Exactly solvable pieces for the mixed-spin (3/2, 1) Heisenberg model on a 3/8-depleted simple cubic lattice, J = (2/3, 1)

Spins 3/2 (A and C sites) and 1 (B sites) sit on an infinite simple cubic lattice with 3/8 of its sites removed. Its 3D cell has five sites (A, B1, B2, C1, C2), and B1(0,−1,0) is B1 shifted by (0,−1,0) cells. Each cell's eight bonds form two symmetry classes:
class 1, J₁ = 2/3: A–B1, A–B1(0,−1,0), A–B2, A–B2(0,0,1) (making sheets)
class 2, J₂ = 1: B1–C1, B1–C2, B2–C1(−1,0,−1), B2–C2(1,−1,0) (making chains)
H = Σ J Sᵢ·Sⱼ counts each bond once, with ħ = 1. Bound the ground-state energy per site, e.

Decimal bounds are rounded outwards (lower ones down, upper ones up). Gaps and percentages come from the printed numbers.

Let cₖ be the mean of ⟨S·S⟩ over class k. The classes have 4/5 and 4/5 bonds per site, so e = (8/15)c₁ + (4/5)c₂. An operator inequality on a small piece, averaged over its symmetry copies, constrains c₁ and c₂ in any state. Minimizing e under such constraints gives a lower bound. A piece's sites are numbered as listed, and a sum of spins shares its letter with its quantum number.

Single bonds allow −5/2 ≤ c₁, c₂ ≤ 3/2 for spins 1 and 3/2, so e ≥ −10/3, with the optimum c = (−5/2, −5/2).

Stars.
(a) On the three-arm star {B1, A, C1, C2}, K = S₂+S₃+S₄ and T = S₁+K give S₁·K = (1/2)T(T+1) − (1/2)K(K+1) − 1, with minimum −11/2 at (K, T) = (9/2, 7/2) (next −9/2 at (7/2, 5/2), then −7/2 at (5/2, 3/2)). Its bonds 1–2 (class 1) and 1–3, 1–4 (class 2) give c₁ + 2c₂ ≥ −11/2, which the last optimum's −15/2 violates.
(b) On the four-arm star {B1, A, C1, C2, A(0,1,0)}, K = S₂+S₃+S₄+S₅ and T = S₁+K give S₁·K = (1/2)T(T+1) − (1/2)K(K+1) − 1, with minimum −7 at (K, T) = (6, 5) (next −6 at (5, 4), then −5 at (4, 3)). Its bonds 1–2, 1–5 (class 1) and 1–3, 1–4 (class 2) give 2c₁ + 2c₂ ≥ −7, which the last optimum's −10 violates.
By (a) and (b), e = (4/15)(c₁ + 2c₂) + (2/15)(2c₁ + 2c₂) ≥ −22/15 − 14/15 = −12/5, now at c = (−3/2, −2).

Trial states give upper bounds.
Put B1 and B2 down and A, C1 and C2 up in every cell. Then 4 of 4 and 4 of 4 bonds are antiparallel, so c = (−3/2, −3/2) and e ≤ −2.
On each antiparallel bond, with i up and j down, now apply exp(−2iθ SˣᵢSʸⱼ), and write s = sin θ, u = cos θ. These gates commute, and a partner of spin S shortens a site's mean spin by u^(2S). Summing 2S over a site's partners gives m = 8 (A), 12 (B1, B2) and 4 (C1, C2). With g = uᵐ⁻¹, a gated bond's ⟨S·S⟩ is multiplied by gᵢgⱼ + s(gᵢ + gⱼ):
  c₁ = −(3/2)u¹⁸ − (3/2)su⁷ − (3/2)su¹¹
  c₂ = −(3/2)u¹⁴ − (3/2)su³ − (3/2)su¹¹
At s = 0.12, c ≈ (−1.6537, −1.6975) and e ≤ −2.2399.

Each row keeps the pieces above it, except in the last column. Gaps run from the exact fractions above to the −2.2399 of the gated state, relative to its magnitude.
pieces added | inequalities kept for these pieces (the strongest for each left side) | e ≥ | gap | e ≥ from these and single bonds
single bonds | 4 | −3.3334 | 49% | −3.3334
stars | 5 | −2.4000 | 7.1% | −2.4000
Of the inequalities kept in all rows together, three aren't printed above, as no bound in the table needs them.

So −2.4000 ≤ e ≤ −2.2399. The gated state leaves slack 0.4513 in (a) and 0.2976 in (b). Multiplied by 4/15 and 2/15, that is 75% and 25% of the gap of 0.1601. With e ≤ −2.2399, the inequalities above force −2.101 ≤ c₁ ≤ −0.449; c₂ ≤ −1.399.

Varying J₁ alone also uses:
  2c₂ ≥ −4, from equal weights on the two-arm star {B1, C1, C2}
  4c₁ ≥ −15/2, from equal weights on the four-arm star {A, B1, B2, B1(0,−1,0), B2(0,0,1)}
The bound is then a broken line:
J₁ | optimal c | e ≥
0 to 1 | (−3/2, −2) | −8/5 − (6/5)J₁
1 to 2 | (−15/8, −13/8) | −13/10 − (3/2)J₁